A stack of three layers of electrons

Fermions with the Coulomb interaction fill parallel planes, each with density 1/(πr_s²) and a neutralizing background in that plane, with no tunnelling. In Hartree units, we bound the ground-state energy per particle, ε, for d = 2, 5 and 8.

Layer | Height z | Charge | r_s | Flavours | Principal masses
1 | 0 | −1 | 4 | 2 | 1
2 | d | −1 | 3 | 1 | 1, 5
3 | 2d | −1 | 6 | 4 | 1, 2

Bounds on ε are rounded outwards (lower ones down, upper ones up). Gaps and the trial's gain come from the printed numbers.

A layer with ν flavours has kinetic energy at least t = 1/(ν m r_s²), and its Fermi sea has the exchange energy −8/(3π√ν r_s), with m the masses' geometric mean and exchange reduced by the ellipse. From above, each layer is independently a sea, a polarized sea or a crystal (a polarized determinant of Gaussians on a triangular lattice). Let x be its share of the particles.

Layer | Share x | t | Exchange | Best state | Kinetic | Potential
1 | 9/29 | 0.03125 | −0.150 | crystal | 0.0787 | −0.2292
2 | 16/29 | 0.04969 | −0.272 | sea | 0.0497 | −0.2719
3 | 4/29 | 0.00491 | −0.0702 | crystal | 0.0299 | −0.1572
So Σxt = 0.03779 and ε ≤ −0.186.

From below (Onsager, Lieb–Narnhofer), smear each charge of layer i, and its background, over a ball of radius Rᵢ, and let zᵢⱼ be the layers' distances. By Newton's theorem that can only lower repulsion. The smeared energy is positive, once the self-energies 3x/(5R) are added. A sheet's potential is −2πn|z|, so unsmearing the backgrounds costs xᵢ⟨|zᵢⱼ + h − h′| − zᵢⱼ⟩/r_s,j² for each ordered pair of layers, h and h′ being heights in their balls. Within a layer that's 18xR/(35r_s²). For hollow shells 3/5 and 18/35 become 1/2 and 2/3.

d = 2 | 1 | 2 | 3
R | 3 | 2.7 | 3.3
R/r_s | 0.75 | 0.90 | 0.55
self-energy | 0.06207 | 0.12261 | 0.02508
own background | 0.02993 | 0.08512 | 0.00650
The overlap 1–2 (3 + 2.7 > 2) costs 0.01657, 2–3 (2.7 + 3.3 > 2) costs 0.00880 and 1–3 (3 + 3.3 > 4) costs 0.00033. So ε ≥ 0.03779 − 0.20976 − 0.12155 − 0.02570, which certifies −0.320.

d = 5 | 1 | 2 | 3
R | 4.1 | 3.1 | 5.1
R/r_s | 1.0 | 1.0 | 0.85
self-energy | 0.04542 | 0.10679 | 0.01623
own background | 0.04090 | 0.09773 | 0.01005
The overlap 2–3 (3.1 + 5.1 > 5) costs 0.00114 and 1–2 (4.1 + 3.1 > 5) costs 0.00066. So ε ≥ 0.03779 − 0.16844 − 0.14868 − 0.00180, which certifies −0.282.

d = 8 | 1 | 2 | 3
R | 4.3 | 3.2 | 6.4
R/r_s | 1.1 | 1.1 | 1.1
self-energy | 0.04330 | 0.10345 | 0.01293
own background | 0.04289 | 0.10089 | 0.01261
The overlap 2–3 (3.2 + 6.4 > 8) costs 0.00003. So ε ≥ 0.03779 − 0.15968 − 0.15639 − 0.00003, which certifies −0.279.

ε ≥ | d = 2 | d = 5 | d = 8
equal shells | −0.337 (R = 2.3) | −0.299 (R = 2.9) | −0.298 (R = 3)
unequal shells | −0.336 | −0.294 | −0.291
unequal balls | −0.320 | −0.282 | −0.279
best gap/0.224, the trial's gain over Σxt | 60% | 43% | 42%